Handy–Bessis bounds for the potential −3/r + r (two dimensions, ℓ = 1)

A particle in two dimensions has H = ½p² + V(r), with V = −3/r + r and ħ = m = 1. Its angular momentum is ℓ = 1. Bound the lowest level of this sector, E₀.

Bounds, including derived ones, are rounded outwards (lower ones down, upper ones up). Widths and widening factors come from the printed numbers.

The reduced radial function u obeys −0.5u″ + Uu = Eu, with U = 0.375r⁻² − 3r⁻¹ + r, and vanishes at the origin like r^(3/2). The lowest state has no node, so μₜ = ∫rᵗ Gu dr, with G = r^(3/2), are the moments of a positive measure. For a test function Gh, (H − E)Gh = GR with
  R = −0.5h″ − 1.5r⁻¹h′ + (r − 3r⁻¹ − E)h.
At E = E₀, ∫GRu dr = 0. Taking h = rᵗ gives
  μₜ₊₁ − Eμₜ − 3μₜ₋₁ − 0.5t(t + 2)μₜ₋₂ = 0
With μ₀ = 1, in terms of E and μ₁,
  μ₋₁ = (−E + μ₁)/3
  μ₂ = 3 − 0.5E + 0.5μ₁ + Eμ₁
  μ₃ = 4 + 3E − 0.5E² + 3μ₁ + 0.5Eμ₁ + E²μ₁
  μ₄ = 9 + 2.5E + 3E² − 0.5E³ + 9μ₁ + 6Eμ₁ + 0.5E²μ₁ + E³μ₁
  μ₅ = 48 + 12E + E² + 3E³ − 0.5E⁴ + 15μ₁ + 22.5Eμ₁ + 9E²μ₁ + 0.5E³μ₁ + E⁴μ₁

Their Hankel matrix must be positive, also when weighted by r⁻¹. For instance,
  μ₂ − μ₁² = 3 − 0.5E + 0.5μ₁ + Eμ₁ − μ₁² ≥ 0
  μ₁μ₃ − μ₂² = −9 + 3E − 0.25E² + μ₁ − 2.5Eμ₁ + 0.5E²μ₁ + 2.75μ₁² − 0.5Eμ₁² ≥ 0
Where that fails, some h has R > 0, which the integral above forbids at E₀. At E = −1.18,
  h = r⁷ + 2000r⁶ − 28000r⁵ + 168000r⁴ − 557000r³ + 1092000r² − 1214500r + 606000
  h′ = 7r⁶ + 12000r⁵ − 140000r⁴ + 672000r³ − 1671000r² + 2184000r − 1214500
  h″ = 42r⁵ + 60000r⁴ − 560000r³ + 2016000r² − 3342000r + 2184000
  R = r⁸ + 2001.18r⁷ − 25643r⁶ + 128928.5r⁵ − 322760r⁴ + 420740r³ − 270940r² + 74390r − 9420 + 3750r⁻¹
R is positive for r > 0, with minimum 170 at r ≈ 2.04. As h > 0 too, the local energy E + R/h exceeds E, and E₀ > −1.18 (Barta).
At E = −0.85,
  h = r⁵ − 13r⁴ + 68r³ − 180r² + 245r − 137.8
  h′ = 5r⁴ − 52r³ + 204r² − 360r + 245
  h″ = 20r³ − 156r² + 408r − 360
  R = r⁶ − 12.15r⁵ + 53.95r⁴ − 100.7r³ + 44r² + 100.45r − 132.13 + 45.9r⁻¹
R is positive for r > 0, with minimum 0.23 at r ≈ 1.79. Here h changes sign at r ≈ 1.96. Kept only where h < 0, so that hR < 0, the test function is a trial state of energy below E, so E₀ < −0.85.
The table has the best bounds found as more moments are used, each with an exactly checked h. Diagonalization guides the search for E. The interval's width is relative to the first excitation energy in this sector, E₁ − E₀ ≈ 2.53.

moments up to | matrix size | E₀ | width | seconds
r² | 2 | none | — | 0.03
r⁴ | 3 | [−9.3, 0.3] | 3.8 | 0.05
r⁶ | 4 | [−2.3, −0.92] | 0.55 | 0.04
r⁸ | 5 | [−1.16, −1.092] | 0.027 | 0.05
r¹⁰ | 6 | [−1.1037, −1.092] | 0.0046 | 0.06
r¹² | 7 | [−1.10129, −1.0995] | 7.1×10⁻⁴ | 0.08
r¹⁴ | 8 | [−1.101050, −1.100991] | 2.3×10⁻⁵ | 0.09
r¹⁶ | 9 | [−1.101039, −1.1010183] | 8.2×10⁻⁶ | 0.09
r²⁰ | 11 | [−1.10102270, −1.10102254] | 6.3×10⁻⁸ | 0.1

With moments up to r⁸: leaving out the matrix weighted by r⁻¹ widens the interval to [−1.39, −1.092], by a factor of 4.4. Any positive factor may multiply both the measure and the test function, which changes the recursion. With moments up to r⁸, and factors scaled to the diagonalized state's size:

factor | E₀ | width
exp(−r) | [−1.10152, −1.0993] | 8.8×10⁻⁴
exp(−2r) | [−1.10109, −1.10079] | 1.2×10⁻⁴
exp(−6r) | [−3.9, −1.055] | 1.1

With the factor exp(−2r),
  R = −0.5h″ + (2 − 1.5r⁻¹)h′ + (r − 2 − E)h
  μₜ₊₁ − [2 + E]μₜ + 2tμₜ₋₁ − 0.5t(t + 2)μₜ₋₂ = 0
At E = −1.113,
  h = r³ − 4.4r² − 0.1r + 17.7
  h′ = 3r² − 8.8r − 0.1
  h″ = 6r − 8.8
  R = r⁴ − 5.287r³ + 9.8028r² − 7.3113r + 1.7001 + 0.15r⁻¹
R is positive for r > 0, with minimum 0.015 at r ≈ 0.786. Also h > 0, so E₀ > −1.113.
At E = −1.1,
  h = r⁵ − 4.8r⁴ − 5r³ + 54r² − 0.8r − 232.2
  h′ = 5r⁴ − 19.2r³ − 15r² + 108r − 0.8
  h″ = 20r³ − 57.6r² − 30r + 108
  R = r⁶ − 5.7r⁵ + 9.32r⁴ + 2.6r³ − 21.8r² + 22.02r − 8.62 + 1.2r⁻¹
R is positive for r > 0, with minimum 0.012 at r ≈ 1.08. Here h changes sign at r ≈ 3.34, so E₀ < −1.1.

moments up to | E₀ with this factor | width | seconds
r² | none | — | 0.2
r⁴ | [−1.110, −0.99] | 0.047 | 0.03
r⁶ | [−1.108, −1.1003] | 0.0030 | 0.04
r⁸ | [−1.10109, −1.10079] | 1.2×10⁻⁴ | 0.04
r¹⁰ | [−1.1010270, −1.101017] | 4.0×10⁻⁶ | 0.05
r¹² | [−1.1010236, −1.10102260] | 4.0×10⁻⁷ | 0.07
r¹⁴ | [−1.10102266, −1.10102260] | 2.4×10⁻⁸ | 0.1

Perturbation theory about the Coulomb potential −3/r, whose lowest state is r^(3/2) exp(−2r), multiplies that state by 1 + h₁ + h₂ + …, with
  h₁ = −0.25r²
  h₂ = (15r² + 8r³ + 12r⁴)/384
Its partial sums, of the terms as rounded, compare with the best bounds on E₀ as follows.

order | energy term | sum | (sum − nearer bound)/(E₁ − E₀)
0 and 1 | −1 | −1.0000 | 0.040
2 | −5/32 ≈ −0.1563 | −1.1563 | −0.022
3 | 55/512 ≈ 0.1074 | −1.0489 | 0.021
4 | −3895/32768 ≈ −0.1189 | −1.1678 | −0.026
5 | ≈ 0.1705 | −0.9973 | 0.041
6 | ≈ −0.2904 | −1.2877 | −0.074

Let E* be the lowest level for ℓ = 2. With test functions r^(5/2) exp(−2r) h,
  R = −0.5h″ + (2 − 2.5r⁻¹)h′ + (r − 2 + 2r⁻¹ − E)h
  μₜ₊₁ − [2 + E]μₜ + 2(t + 1)μₜ₋₁ − 0.5t(t + 4)μₜ₋₂ = 0
  μ₋₁ = 1 + 0.5E − 0.5μ₁
  μ₂ = −1.5 + 1.25E + 0.75μ₁ + Eμ₁
  μ₃ = 3 + E + 1.25E² − 4.5μ₁ + 2.75Eμ₁ + E²μ₁
At E = 0.9,
  h = r³ − 20r² + 100r + 200
  h′ = 3r² − 40r + 100
  h″ = 6r − 40
  R = r⁴ − 22.9r³ + 166r² − 220.5r − 60 + 150r⁻¹
R is positive for r > 0, with minimum 1.5 at r ≈ 1.25. Also h > 0, so E* > 0.9.
At E = 1.11,
  h = r³ + 100r² − 326r − 200
  h′ = 3r² + 200r − 326
  h″ = 6r + 200
  R = r⁴ + 96.89r³ − 629r² + 1403.36r − 1282 + 415r⁻¹
R is positive for r > 0, with minimum 3.9 at r ≈ 0.907. Here h changes sign at r ≈ 3.67, so E* < 1.11.
Moments up to r¹⁴ put E* in [1.06456857, 1.06456905], and E* − E₀ in [2.16559117, 2.16559171].